Seven particles with springs and a Gaussian core: the lowest level of each permutation symmetry

Seven particles of equal mass move in the three-dimensional continuum at zero total momentum, with H = Σpᵢ²/2m + Σv(rᵢⱼ) over 21 pairs and v(r) = r² + 2 exp(−(r/0.5)²). Units are ħ = m = 1. Functions of their positions are sorted by Young diagrams, from the symmetric [7] to the antisymmetric [1,1,1,1,1,1,1]. Bound the bottom E of the spectrum for each diagram. Which orderings follow?

Bounds and ranges are rounded outwards (lower ends down, upper ends up). Gaps come from the printed numbers.

Pairs. At zero total momentum H is the sum over pairs of ap² + v with a = 2/7 (Hall–Post), so an even pair is above that operator's lowest even level, and an odd pair above its lowest odd one. These are at least 1.907 and 2.775. On average, even pairs outnumber odd ones by the diagram's content, Σ(column − row).
Stars. H is also half the sum, over each choice of a central particle, of the others moving independently around it in ap² + v with a = 1/6 (Lévy-Leblond). They must fill its levels as if each column of the diagram were one kind of fermion. Let Fₙ be the sum of the lowest n states; labels such as 1p count the levels within a partial wave. A column of length n then contributes [(7 − n)Fₙ + nFₙ₋₁]/2. The lowest states are at or above 1.599 (1s), 2.193 (1p ×3) and 2.919 (1d ×5).
diagram | content | even, odd pairs | pairs: E ≥
[7] | 21 | 21, 0 | 40.04
[6,1] | 14 | 17.5, 3.5 | 43.08
[5,2] | 9 | 15, 6 | 45.25
[5,1,1] | 7 | 14, 7 | 46.12
[4,3] | 6 | 13.5, 7.5 | 46.55
[4,2,1] | 3 | 12, 9 | 47.85
[4,1,1,1] | 0 | 10.5, 10.5 | 49.16
[3,3,1] | 1 | 11, 10 | 48.72
[3,2,2] | −1 | 10, 11 | 49.59
[3,2,1,1] | −3 | 9, 12 | 50.46
[3,1,1,1,1] | −7 | 7, 14 | 52.19
[2,2,2,1] | −6 | 7.5, 13.5 | 51.76
[2,2,1,1,1] | −9 | 6, 15 | 53.06
[2,1,1,1,1,1] | −14 | 3.5, 17.5 | 55.23
[1,1,1,1,1,1,1] | −21 | 0, 21 | 58.27
Stars beat pairs for none of these; for [1,1,1,1,1,1,1] they give 3.5 F₆ ≥ 49.05.

Upper bounds come from one determinant for each column, a product that has exactly that symmetry because the columns fill nested sets of oscillator orbitals, the lowest being exp(−r²/2s), filled in the order x, y, z, xx, xy, xz, yy, …. With Q quanta, their internal kinetic energy is (Q + 9)/2s, and their potential energy is a sum of Talmi integrals Iₖ, the means of v in the densities r²ᵏ exp(−r²/2s). As v is convex in r², any tangent α + λr² lies below it, and that solvable problem bounds E from the same side (envelope theory). The gap to the best lower bound is relative to the trial state's kinetic energy.
diagram | Q | ⟨V⟩ | s | E ≤ | envelope: E ≥ | gap
[7] | 0 | 21I₀ | 0.325 | 40.48 | 35.04 | 3.2%
[6,1] | 1 | (35/2)I₀ + (7/2)I₁ | 0.315 | 43.53 | 38.41 | 2.8%
[5,2] | 2 | (59/4)I₀ + (11/2)I₁ + (3/4)I₂ | 0.308 | 46.67 | 41.88 | 8.0%
[5,1,1] | 2 | 14I₀ + 7I₁ | 0.307 | 46.55 | 41.88 | 2.4%
[4,3] | 3 | (51/4)I₀ + 6I₁ + (9/4)I₂ | 0.302 | 49.90 | 45.42 | 17%
[4,2,1] | 3 | (23/2)I₀ + (17/2)I₁ + I₂ | 0.301 | 49.70 | 45.42 | 9.3%
[4,1,1,1] | 3 | (21/2)I₀ + (21/2)I₁ | 0.301 | 49.54 | 45.42 | 1.9%
[3,3,1] | 4 | (39/4)I₀ + (17/2)I₁ + (11/4)I₂ | 0.296 | 52.95 | 49.01 | 18%
[3,2,2] | 4 | 9I₀ + 10I₁ + 2I₂ | 0.296 | 52.83 | 49.01 | 15%
[3,2,1,1] | 4 | (33/4)I₀ + (23/2)I₁ + (5/4)I₂ | 0.295 | 52.71 | 49.01 | 10%
[3,1,1,1,1] | 5 | (27/4)I₀ + (109/8)I₁ − 2I₂ + (21/8)I₃ | 0.292 | 56.11 | 52.65 | 14%
[2,2,2,1] | 5 | 6I₀ + (25/2)I₁ + (5/2)I₂ | 0.291 | 55.87 | 52.65 | 13%
[2,2,1,1,1] | 6 | (81/16)I₀ + (231/16)I₁ − (33/16)I₂ + (57/16)I₃ | 0.288 | 59.40 | 56.31 | 12%
[2,1,1,1,1,1] | 7 | (25/8)I₀ + (67/4)I₁ − (35/8)I₂ + (11/2)I₃ | 0.285 | 62.68 | 60.00 | 9.5%
[1,1,1,1,1,1,1] | 9 | (157/8)I₁ − (31/4)I₂ + (73/8)I₃ | 0.28 | 69.34 | 67.41 | 6.0%

What follows. The bounds order 84 of the 105 pairs of diagrams, through chains of these steps: [7] is below [6,1]; [6,1] is below [5,2], [5,1,1] and [4,3]; [5,2] and [5,1,1] are below [4,2,1], [4,1,1,1] and [3,3,1]; [4,3] and [4,2,1] are below [3,2,1,1], [3,1,1,1,1] and [2,2,2,1]; [4,1,1,1] is below [3,2,2], [3,2,1,1], [3,1,1,1,1] and [2,2,2,1]; [3,3,1], [3,2,2], [3,2,1,1], [3,1,1,1,1] and [2,2,2,1] are below [2,2,1,1,1]; and more. Among them is [4,1,1,1] < [3,2,2], where neither diagram comes from the other by moving boxes downwards. The step from [7] to [6,1] costs between 2.60 and 3.49.